Exactly solvable pieces for the SU(4) Heisenberg model on a partly triangle-decorated triakis triangular lattice, J = (1, 1/3, 1/4)

SU(4) spins, each with four colours, sit on the infinite triakis triangular lattice with an extra site joined to both ends of each bond of one kind. Its 2D cell has six sites (A, B1, B2, C1 to C3), and A(1,0) is A shifted by (1,0) cells. Each cell's 15 bonds form three symmetry classes:
class 1, J₁ = 1: A–A(1,0), A–A(0,1), A–A(1,−1) (original bonds, making a connected net)
class 2, J₂ = 1/3: A–C1, A–C1(0,1), A–C2, A–C2(−1,1), A–C3, A–C3(−1,0) (making a connected net)
class 3, J₃ = 1/4: A–B1, A–B1(−1,0), A–B1(0,−1), A–B2, A–B2(1,0), A–B2(0,1) (original bonds, making a connected net)
H = Σ J Pᵢⱼ counts each bond once, and Pᵢⱼ swaps two sites' colours. Bound the ground-state energy per site, e.

Decimal bounds are rounded outwards (lower ones down, upper ones up). Gaps and percentages come from the printed numbers.

Let pₖ be the mean of ⟨P⟩ over class k. The classes have 1/2, 1 and 1 bonds per site, so e = (1/2)p₁ + (1/3)p₂ + (1/4)p₃. An operator inequality on a small piece, averaged over its symmetry copies, constrains p₁, p₂ and p₃ in any state. Minimizing e under such constraints gives a lower bound. A piece's sites are numbered as listed. The sum C of all swaps within a set equals Σ (column − row) over the boxes of its Young diagram, which has at most four rows, and subsets' diagrams combine by the Littlewood–Richardson rule. Diagrams are given by row lengths, in the order of the C terms.

Single bonds allow −1 ≤ p₁, p₂, p₃ ≤ 1, so e ≥ −13/12, with the optimum p = (−1, −1, −1).

Stars.
(a) On the twelve-arm star {A, B1, B2, A(1,0), A(−1,0), A(0,1), A(0,−1), B1(−1,0), B1(0,−1), B2(1,0), B2(0,1), A(1,−1), A(−1,1)}, P₁₂+P₁₃+P₁₄+P₁₅+P₁₆+P₁₇+P₁₈+P₁₉+P₁,₁₀+P₁,₁₁+P₁,₁₂+P₁,₁₃ = C(1…13) − C(2…13) has minimum −3, at [4³,1] [4³] (C = 3, 6), [5,4,3,1] [5,4,3] (C = 6, 9), [5,5,2,1] [5,5,2] (C = 9, 12) and others, and next −2. Its six class-1 and six class-3 bonds give 6p₁ + 6p₃ ≥ −3, which the last optimum's −12 violates.
(b) The twelve-arm star {A, C1, C2, C3, A(1,0), A(−1,0), A(0,1), A(0,−1), C1(0,1), C3(−1,0), A(1,−1), A(−1,1), C2(−1,1)} has the levels of (a). Its six class-1 and six class-2 bonds give 6p₁ + 6p₂ ≥ −3, which the last optimum's −12 violates.
(c) On the 18-arm star {A, B1, B2, C1, C2, C3, A(1,0), A(−1,0), A(0,1), A(0,−1), B1(−1,0), B1(0,−1), B2(1,0), B2(0,1), C1(0,1), C3(−1,0), A(1,−1), A(−1,1), C2(−1,1)}, the sum of the 18 swaps = C(1…19) − C(2…19) has minimum −3, at [6³,1] [6³] (C = 24, 27), [7,6,5,1] [7,6,5] (C = 27, 30), [7,7,4,1] [7,7,4] (C = 30, 33) and others, and next −2. Its six class-1, six class-2 and six class-3 bonds give 6p₁ + 6p₂ + 6p₃ ≥ −3, which the last optimum's −18 violates.
By (a), (b) and (c), e = (1/36)(6p₁ + 6p₃) + (1/24)(6p₁ + 6p₂) + (1/72)(6p₁ + 6p₂ + 6p₃) ≥ −1/12 − 1/8 − 1/24 = −1/4, now at p = (−1/2, 0, 0).

Simplices gain nothing, as p = (−1/2, 0, 0) still satisfies all 4 inequalities kept for these pieces, which aren't listed here.

Complete multipartite pieces.
(d) On the complete bipartite graph of 2 + 4 sites {A, A(1,0), B1, C3, A(0,1), A(1,−1)}, P₁₃+P₁₄+P₁₅+P₁₆+P₂₃+P₂₄+P₂₅+P₂₆ = C(1…6) − C(3…6) − C(1,2) has minimum −4, at [2,2,1,1] [2,2] [1,1] (C = −5, 0, −1), [3,1³] [3,1] [1,1] (C = −3, 2, −1), [2,2,1,1] [2,1,1] [2] (C = −5, −2, 1) and others, and next −3. Its bonds 1–5, 1–6, 2–5, 2–6 (class 1), 1–4, 2–4 (class 2) and 1–3, 2–3 (class 3) give 4p₁ + 2p₂ + 2p₃ ≥ −4, which the last optimum's −2 satisfies.
They gain nothing, as p = (−1/2, 0, 0) still satisfies all 13 inequalities kept for these pieces. The others aren't listed here.

Pieces with weighted inner bonds gain nothing, as p = (−1/2, 0, 0) still satisfies all 45 inequalities kept for these pieces, which aren't listed here.

Trial states give upper bounds.
A group of n sites, antisymmetrized in n colours, has P = −1 inside. Between groups of n and m sites with s colours in common, ⟨P⟩ = s/(nm).
Colour {A, A(−1,0), A(0,−1)} with 1,2,3, {B1} with 4, {B2} with 4, {C1} with 4, {C2} with 4, {C3} with 4, {B1(0,1)} with 4, {B2(0,1)} with 4, {C1(0,1)} with 4, {C2(0,1)} with 4, {C3(0,1)} with 4, {B1(0,2)} with 4, {B2(0,2)} with 4, {C1(0,2)} with 4, {C2(0,2)} with 4 and {C3(0,2)} with 4, and repeat by (1,1) and (1,−2). Then p₁ = (3 × (−1) + 6 × 1/3)/9 = −1/9, p₂ = 0 and p₃ = 0, so e ≤ −1/18 < −0.0555.
Random colours have e = 13/48, and the trial state gains 47/144 on that.

Each row keeps the pieces above it, except in the last column. Gaps run from the exact fractions above to the −1/18 of the trial state, relative to that gain.
pieces added | inequalities kept for these pieces (the strongest for each left side) | e ≥ | gap | e ≥ from these and single bonds
single bonds | 6 | −1.0834 | 315% | −1.0834
stars | 7 | −0.2500 | 60% | −0.2500
simplices | 4 | −0.2500 | 60% | −1.0834
complete multipartite pieces | 13 | −0.2500 | 60% | −0.5834
pieces with weighted inner bonds | 45 | −0.2500 | 60% | −0.5730
The last column also rests on:
  −p₁ + 4p₂ ≥ −3, from weights 2 (1–2, 1–3) and −1 (2–3) on the triangle {C1, A, A(0,−1)}
  7p₁ + 4p₂ ≥ −7, from weights 2 (1–3, 1–4, 1–5, 2–3, 2–4, 2–5) and −1 (1–2) on the 5-site piece {A, A(1,0), C3, A(0,1), A(1,−1)}
  9p₁ + 4p₂ + 8p₃ ≥ −9, from weights 2 (1–3, 1–4, 1–5, 1–6, 1–7, 2–3, 2–4, 2–5, 2–6, 2–7) and 1 (1–2) on the 7-site piece {A, A(1,0), B1, C3, A(0,1), B2(1,0), A(1,−1)}
  for complete multipartite pieces, e = (1/12)p₂ + (1/8)(4p₁ + 2p₂ + 2p₃) ≥ −1/12 − 1/2 = −7/12
  for pieces with weighted inner bonds, e = (7/384)(−p₁ + 4p₂) + (13/384)(7p₁ + 4p₂) + (1/32)(9p₁ + 4p₂ + 8p₃) ≥ −7/128 − 91/384 − 9/32 = −55/96
Of the inequalities kept in all rows together, 62 aren't printed above, as no bound in the table needs them.

So −0.2500 ≤ e ≤ −0.0555. The trial state leaves slack 7/3 in (a), 7/3 in (b) and 7/3 in (c). Multiplied by 1/36, 1/24 and 1/72, that is 33%, 50% and 17% of the gap of 7/36. With e ≤ −1/18, single bonds and the lettered inequalities force p₁ ≤ 0.612; p₂ ≤ 0.959; p₃ ≥ −0.778.

With unweighted pieces alone, the bound depends on the number of colours as follows:
colours | inequalities that decide | e ≥
2 | 3p₁ ≥ 0 (triangle); p₁ + 2p₃ ≥ 0 (triangle); p₁ + 2p₂ ≥ 0 (triangle) | 0
3 | 6p₁ + 6p₃ ≥ −2 (twelve-arm star); 6p₁ + 6p₂ ≥ −2 (twelve-arm star); 6p₁ + 6p₂ + 6p₃ ≥ −2 (18-arm star) | −1/6
4 | 6p₁ + 6p₃ ≥ −3 (twelve-arm star); 6p₁ + 6p₂ ≥ −3 (twelve-arm star); 6p₁ + 6p₂ + 6p₃ ≥ −3 (18-arm star) | −1/4
5 | 6p₁ + 6p₃ ≥ −4 (twelve-arm star); 6p₁ + 6p₂ ≥ −4 (twelve-arm star); 6p₁ + 6p₂ + 6p₃ ≥ −4 (18-arm star) | −1/3
6 | 6p₁ + 6p₃ ≥ −5 (twelve-arm star); 6p₁ + 6p₂ ≥ −5 (twelve-arm star); 6p₁ + 6p₂ + 6p₃ ≥ −5 (18-arm star) | −5/12
8 | p₁ ≥ −1 (bond); 6p₁ + 6p₂ ≥ −7 (twelve-arm star); 6p₁ + 6p₂ + 6p₃ ≥ −7 (18-arm star) | −5/9